Two qubits with YY coupling, and one mode with longitudinal coupling

With Pauli matrices X, Y, Z and an untruncated oscillator a, in units of a's quantum,
H = 0.5Z₁ + Z₂ + 0.5Y₁Y₂ + a†a + 0.8(Z₁ − Z₂)(a + a†).
Bound the ground energy E from below, by sums of squares and by constraints on the ground state's moments.

Bounds are rounded outwards (lower ones down, upper ones up). Gaps and percentages come from the printed numbers.

H is real and commutes with Z₁Z₂. A Ritz state with up to 20 quanta gives E ≤ −3.08441306, which is S ≈ 1.50 below the uncoupled level at −1.581. Dropping the square A†A with A = 0.8(Z₁ − Z₂) + a leaves −1.28 + 0.5Z₁ + Z₂ + 0.5Y₁Y₂ + 1.28Z₁Z₂, so E ≥ −3.2672, a gap of 0.12 S.

Any other squares A†A may be dropped too, if what remains acts on the qubits alone. Letting A combine a, a† and qubit operators of the same symmetry gives −3.0996, closing 92% of that gap. Further terms in A, the best pair first, with the runners-up in brackets:
Z₁a and Z₁a†: −3.08441407, 99.999% closed (in their place, the pair with Z₂a would reach about −3.08441407 and that with X₁X₂a −3.09334407).

Pruned and rounded, such a certificate is H = R + Σ Qᵢⱼvᵢ†vⱼ, with Q positive semidefinite and given by its lower triangle:
v = (1, Z₁, Z₂, Y₁Y₂, Z₁Z₂, a, a†, Z₁a, Z₁a†),
Q = [0.778; 0.104, 0.136; 0.105, 0.134, 0.136; 0.125, 0, 0, 0.025; −0.509, 0.105, 0.104, −0.125, 0.778; 0.4, 0, 0, 0.078, −0.4, 0.25; −0.4, 0, 0, −0.078, 0.4, −0.249, 0.25; 0.4, 0, 0, 0.078, −0.4, 0.249, −0.249, 0.25; 0.4, 0, 0, 0.078, −0.4, 0.249, −0.249, 0.249, 0.25].
Expanding reproduces H's terms with oscillators, here up to adjoints:
Z₁a: 0.4 + 0.4 = 0.8
Z₂a: −0.4 − 0.4 = −0.8
a†a: 0.25 + 0.25 + 0.25 + 0.25 = 1
a: 0.4 − 0.4 = 0
iX₁Y₂a: 0.078 − 0.078 = 0
Y₁Y₂a: 0.078 − 0.078 = 0
Z₁Z₂a: −0.4 + 0.4 = 0
a²: −0.249 + 0.249 = 0
Z₁a²: 0.249 − 0.249 = 0
Z₁a†a: 2·0.249 − 2·0.249 = 0
What remains is R = −2.353 + 0.582Z₁ + 0.58Z₂ − 0.25(X₁X₂ − Y₁Y₂) + 0.75Z₁Z₂, whose lowest eigenvalue gives E ≥ −3.105. This short version closes 89% of the first gap.

Allowing every A that is linear in the oscillator is the same as minimizing ⟨H⟩ over moments of degree 2 with all ⟨A†A⟩ ≥ 0, and gives −3.08441407. An eigenstate also has ⟨[H, O]⟩ = 0.
A ground state has ⟨O†[H, O]⟩ ≥ 0 as well, since O cannot lower its energy. One case limits the fourth moment:
O = a²: ⟨1.6(Z₁a†²a − Z₂a†²a) + 2a†²a²⟩ ≤ 0.

With O running over the products whose commutator fits the degree, and ⟨Oᵢ†[H, Oⱼ]⟩ a positive matrix, these constraints leave the bound at −3.08441407, a gap of 6.7e-7 S, both at degree 2 (27 moments, 40 ms) and at degree 4 (65 moments, 0.1 s). The solver's residuals are bounded with the ground state's ‖aᵏψ‖ ≤ 1.6ᵏ, which follows from taking those powers for O. Maximizing ⟨H⟩ under all the constraints gives E ≤ −2.17 with no trial state.

With ⟨H⟩ held below the Ritz bound, the squares and commutators of degree 4, with the limits on fourth moments, enclose these moments of the equal mixture of ground states:
moment | optimum with squares of degree 2 (uncertified) | proved
⟨Z₁⟩ | 0.993 | [0.9945, 0.9947]
⟨Z₂⟩ | −0.993 | [−0.9947, −0.9945]
⟨Y₁Y₂⟩ | −0.098 | [−0.0977, −0.0976]
⟨Z₁a⟩ | −1.585 | [−1.5848, −1.5847]
⟨Z₂a⟩ | 1.585 | [1.5847, 1.5848]
⟨a²⟩ | 2.536 | [2.5355, 2.5357]
⟨a†a⟩ | 2.532 | [2.5328, 2.5330]